He in a trap: from a local energy fitted at a few configurations to a proof

Electrons 1 and 2 move around a fixed nucleus of charge 2. Their distances from it are a and b, and from each other u, and ∇ acts on the coordinates of both. A harmonic trap of frequency 8 pulls both towards the nucleus. E is the ground-state energy. In atomic units
  H = −∇²/2 + V, with V = −2/a − 2/b + 1/u + 32a² + 32b².
A large variational calculation gives E ≈ 12.3890 (computed). The task is to prove a lower bound without a basis set.

Use Hylleraas's coordinates s = a + b, t = a − b and u. Let p = ab, and let c = (a² + b² − u²)/(2ab) be the cosine of the angle at the nucleus. So V = 1/u − 2s/p + 16s² + 16t², and the configurations are |t| ≤ u ≤ s. The lowest state is unique and has no nodes, so it is a function of s, t and u that is even in t. With Δ = ∇²,
  |∇s|² = 2, |∇t|² = 2, |∇u|² = 2, ∇s·∇t = 0, ∇s·∇u = s(1 − c)/u, ∇t·∇u = t(1 + c)/u, Δs = 2s/p, Δt = −2t/p, Δu = 4/u.

The local energy of φ = exp(−S) is
  W = Hφ/φ = V + ΔS/2 − |∇S|²/2.
For any state ψ of this form, integration by parts gives ⟨ψ|H − W|ψ⟩ = ∫|∇ψ − ψ∇φ/φ|²/2 ≥ 0, so E ≥ inf W (Barta's inequality). Here S must be finite inside the region. It may have cusps, but no kink across a surface, which would add a delta function to W. It is easy to choose the coefficients that maximize the lowest W on a sample of configurations, but that proves nothing, since the optimum tends to push W down wherever it is not sampled. So minimize W numerically to find a counterexample, a simple configuration where W is lower, add it to the sample, and optimize again. The coefficients are rounded one at a time, optimizing the rest again. Rounding can lower W a little. The final bound is a round number just below inf W, and its gap to E comes from the printed numbers. Where W can diverge, the constraint is that its leading coefficient is not negative. Limits are for ε → 0⁺.

Take S = αs + βu + γ(a² + b²) + δ(ln(0.2 + a²) + ln(0.2 + b²)) + ηt²/u, for which
  ∂S/∂s = α + γa + γb + δa/(0.2 + a²) + δb/(0.2 + b²),
  ∂S/∂t = 2ηt/u + γa − γb + δa/(0.2 + a²) − δb/(0.2 + b²),
  ∂S/∂u = β − ηt²/u²,
  ΔS = −4ηt²(1 + c)/u³ + 4(β + η)/u + 12γ + 2αs/p − 4ηt²/(up) + 6δ/(0.2 + a²) − 4δa²/(0.2 + a²)² + 6δ/(0.2 + b²) − 4δb²/(0.2 + b²)².
The last two terms of S were picked by scanning about 80 simple ones, with constants sized from the variational wave function. That scan already optimized S over all configurations, and proved E ≥ 12.05 with
  S = 1.938s − 0.22u + 3.42(a² + b²) − 0.17(ln(0.2 + a²) + ln(0.2 + b²)) − 0.033t²/u.
Here the coefficients are found again from a sample, and the known optimum's gap to E sets how finely to round, and when to stop.

Begin with a sample of typical configurations, drawn at random from the variational wave function and moved to the nearest points of a coarse grid:
  s = 0.48, t = 0.04, u = 0.44 (133° apart as seen from the nucleus): W ≈ −10.798 + 8.3916α + 4.5455β + 6γ + 19.831δ + 4.4062η − (α + 0.91545β + 0.48γ + 1.8573δ − 0.0075657η)² − (0.40244β + 0.0014533γ + 0.0031221δ + 0.0032801η)² − (0.039974γ + 0.085874δ + 0.1817η)²
  s = 0.9, t = 0.2, u = 0.3 (30° apart as seen from the nucleus): W ≈ 7.583 + 4.675α + 6.667β + 6γ + 10.52δ − 0.2597η − (α + 0.1948β + 0.9γ + 2.18δ − 0.08658η)² − (0.9808β + 0.1271γ + 0.005883δ + 0.4115η)² − (0.1544γ + 0.007146δ + 1.029η)²
  s = 0.5, t = 0.1, u = 0.5 (in line on opposite sides of the nucleus): W ≈ −10.507 + 8.3333α + 4β + 6γ + 19.316δ + 3.3333η − (α + β + 0.5γ + 1.8678δ − 0.04η)² − (0.1γ + 0.20115δ + 0.4η)²
  s = 0.9, t = 0.1, u = 0.7 (102° apart as seen from the nucleus): W ≈ 5.549 + 4.5α + 2.857β + 6γ + 10.06δ + 2.668η − (α + 0.7714β + 0.9γ + 2.222δ − 0.01574η)² − (0.6363β + 0.00898γ + 0.01267η)² − (0.0996γ + 0.2846η)²
  s = 1.2, t = 0.2, u = 0.8 (82° apart as seen from the nucleus): W ≈ 18.073 + 3.4286α + 2.5β + 6γ + 6.487δ + 2.0357η − (α + 0.64286β + 1.2γ + 2.1256δ − 0.040179η)² − (0.76599β + 0.0373γ − 0.018019δ + 0.045376η)² − (0.19649γ − 0.094923δ + 0.49123η)²
  s = 0.6, t = 0.1, u = 0.5 (112° apart as seen from the nucleus): W ≈ −5.7943 + 6.8571α + 4β + 6γ + 16.561δ + 3.4423η − (α + 0.82286β + 0.6γ + 2.0377δ − 0.032914η)² − (0.56825β + 0.011062γ + 0.0147δ + 0.021516η)² − (0.099386γ + 0.13207δ + 0.39755η)²

Round 1. The best coefficients for the sample are about η = 1.3, δ = 7, γ = 3.95, β = 0.59 and α = −15.719, and the lowest W in it is then 18.69. That is above the computed E, so W must be lower somewhere else.
A counterexample is s = 2ε, t = ε, u = 2ε (both at the nucleus, in line on opposite sides of the nucleus), where
  εW → 8α/3 + β − η/3 − 29/6.
With these coefficients that is −47, so W → −∞. Add it to the sample.

Round 2. The best coefficients for the sample are about η = 1.1, δ = −0.75, γ = 4.54, β = 0.158 and α = 1.893, and the lowest W in it is then 13.50. That is above the computed E, so W must be lower somewhere else.
A counterexample is s = 4 + ε, t = 4, u = 4 + ε (electron 2 at the nucleus, in line on opposite sides of the nucleus), where
  εW → 2α − 4η − 4.
With these coefficients that is −4.6, so W → −∞. Add it to the sample.

Round 3. The best coefficients for the sample are about η = 0.4, δ = −0.94, γ = 4.38, β = −0.31 and α = 2.8, and the lowest W in it is then 12.41. That is above the computed E, so W must be lower somewhere else.
A counterexample is s = 0.5 + ε, t = ε, u = ε (electrons 1 and 2 together), where
  εW → 2β − 2η + 1.
With these coefficients that is −0.42, so W → −∞. Add it to the sample.

Round 4. The best coefficients for the sample are about η = 0.23, δ = −0.6, γ = 3.93, β = −0.266 and α = 2.46, and the lowest W in it is then 12.38.
A counterexample is s = 20, t = 0, u = 0.2 (1° apart as seen from the nucleus), where
  W ≈ 6404.6 + 0.2α + 10β + 6γ + 0.02004δ + 10η − (α + 0.01β + 20γ + 0.1996δ)² − (0.99995β)².
With these coefficients that is −123. Add it to the sample.

Round 5. The best coefficients for the sample are about η = 0.22, δ = −0.57, γ = 3.879, β = −0.258 and α = 2.44, and the lowest W in it is then 12.37.
A counterexample is s = 10, t = 0, u = 0.2 (2° apart as seen from the nucleus), where
  W ≈ 1604.2 + 0.4α + 10β + 6γ + 0.080625δ + 10η − (α + 0.02β + 10γ + 0.39683δ)² − (0.9998β)².
With these coefficients that is −52.9. Add it to the sample.

Round 6. The best coefficients for the sample are about η = 0.18, δ = −0.5, γ = 3.796, β = −0.253 and α = 2.36, and the lowest W in it is then 12.36.
A counterexample is s = 5, t = 0, u = 0.2 (5° apart as seen from the nucleus), where
  W ≈ 403.4 + 0.8α + 10β + 6γ + 0.3293δ + 10η − (α + 0.04β + 5γ + 0.7752δ)² − (0.9992β)².
With these coefficients that is −11.5. Add it to the sample.

Round 7. The best coefficients for the sample are about η = 0.13, δ = −0.408, γ = 3.68, β = −0.243 and α = 2.26, and the lowest W in it is then 12.32.
A counterexample is s = 3, t = 0.3, u = 0.3 (in line on the same side of the nucleus), where
  W ≈ 146.08 + 1.3468α + 6.6667β + 6γ + 0.98123δ − 6.936η − (α + 3γ + 1.2321δ)² − (β + 0.3γ − 0.10291δ + η)².
With these coefficients that is 3.44. Add it to the sample.

Round 8. The best coefficients for the sample are about η = 0.082, δ = −0.31, γ = 3.546, β = −0.228 and α = 2.164, and the lowest W in it is then 12.29.
A counterexample is s = 1.2, t = 1, u = 1 (in line on the same side of the nucleus), where
  W ≈ 18.22 + 10.91α + 2β + 6γ + 14.74δ − 20.18η − (α + 1.2γ + 1.256δ)² − (β + γ + 0.304δ + η)².
With these coefficients that is 9.14. Add it to the sample.

Round 9. The best coefficients for the sample are about η = 0.013, δ = −0.21, γ = 3.454, β = −0.23 and α = 2.026, and the lowest W in it is then 12.24.
A counterexample is s = 1, t = 0.5, u = 0.5 (in line on the same side of the nucleus), where
  W ≈ 11.33 + 5.333α + 4β + 6γ + 11.61δ − 9.333η − (α + γ + 1.936δ)² − (β + 0.5γ + 0.03123δ + η)².
With these coefficients that is 11.38. Add it to the sample.

Round 10. The best coefficients for the sample are about η = −0.044, δ = −0.154, γ = 3.446, β = −0.248 and α = 1.912, and the lowest W in it is then 12.20.
A counterexample is s = 1.3, t = 0, u = 0.4 (36° apart as seen from the nucleus), where
  W ≈ 23.386 + 3.0769α + 5β + 6γ + 5.2773δ + 5η − (α + 0.30769β + 1.3γ + 2.0884δ)² − (0.95149β)².
With these coefficients that is 11.69. Add it to the sample.

Round 11. The best coefficients for the sample are about η = −0.023, δ = −0.157, γ = 3.37, β = −0.26 and α = 1.955, and the lowest W in it is then 12.15.
A counterexample is s = 0.7, t = 0.4, u = 0.4 (in line on the same side of the nucleus), where
  W ≈ −4.07 + 8.48α + 5β + 6γ + 16.1δ − 14.7η − (α + 0.7γ + 1.77δ)² − (β + 0.4γ + 0.42δ + η)².
With these coefficients that is 11.95. Add it to the sample.

Round 12. The best coefficients for the sample are about η = −0.035, δ = −0.143, γ = 3.36, β = −0.267 and α = 1.93, and the lowest W in it is then 12.13.
A counterexample is s = 0.9, t = 0, u = 0.4 (53° apart as seen from the nucleus), where
  W ≈ 6.571 + 4.444α + 5β + 6γ + 9.907δ + 5η − (α + 0.4444β + 0.9γ + 2.236δ)² − (0.8958β)².
With these coefficients that is 11.93. Add it to the sample.

Round 13. The best coefficients for the sample are about η = −0.026, δ = −0.167, γ = 3.41, β = −0.21 and α = 1.95, and the lowest W in it is then 12.10.
A counterexample is s = 0.8, t = 0.4, u = 0.5 (51° apart as seen from the nucleus), where
  W ≈ 1.467 + 6.667α + 4β + 6γ + 14.17δ − 5.493η − (α + 0.3β + 0.8γ + 1.905δ − 0.192η)² − (0.9539β + 0.2726γ + 0.1622δ + 0.4797η)² − (0.2928γ + 0.1743δ + 1.171η)².
With these coefficients that is 12.00. Add it to the sample.

Round 14. The best coefficients for the sample are about η = −0.036, δ = −0.17, γ = 3.42, β = −0.27 and α = 1.93, and the lowest W in it is then 12.08.
A counterexample is s = 0.4, t = 0, u = 0.3 (97° apart as seen from the nucleus), where
  W ≈ −14.11 + 10α + 6.667β + 6γ + 22.22δ + 6.667η − (α + 0.75β + 0.4γ + 1.667δ)² − (0.6614β)².
With these coefficients that is 11.96. Add it to the sample.

Round 15. The best coefficients for the sample are about η = −0.036, δ = −0.16, γ = 3.41, β = −0.21 and α = 1.93, and the lowest W in it is then 12.07.
No configuration is much lower now. With S = 1.93s − 0.21u + 3.41(a² + b²) − 0.16(ln(0.2 + a²) + ln(0.2 + b²)) − 0.036t²/u, the inequality W ≥ 11.98, with its denominators cleared, was verified rigorously for all configurations by Bernstein subdivision. That proves E ≥ 11.98, which leaves a gap of 0.41 to the computed E. This bound is worse than the 12.05 that the scan had already proved. Without rounding, the lowest W in the sample could reach 12.08 (computed). So no coefficients can give more than about that, and the rest of the gap needs more terms.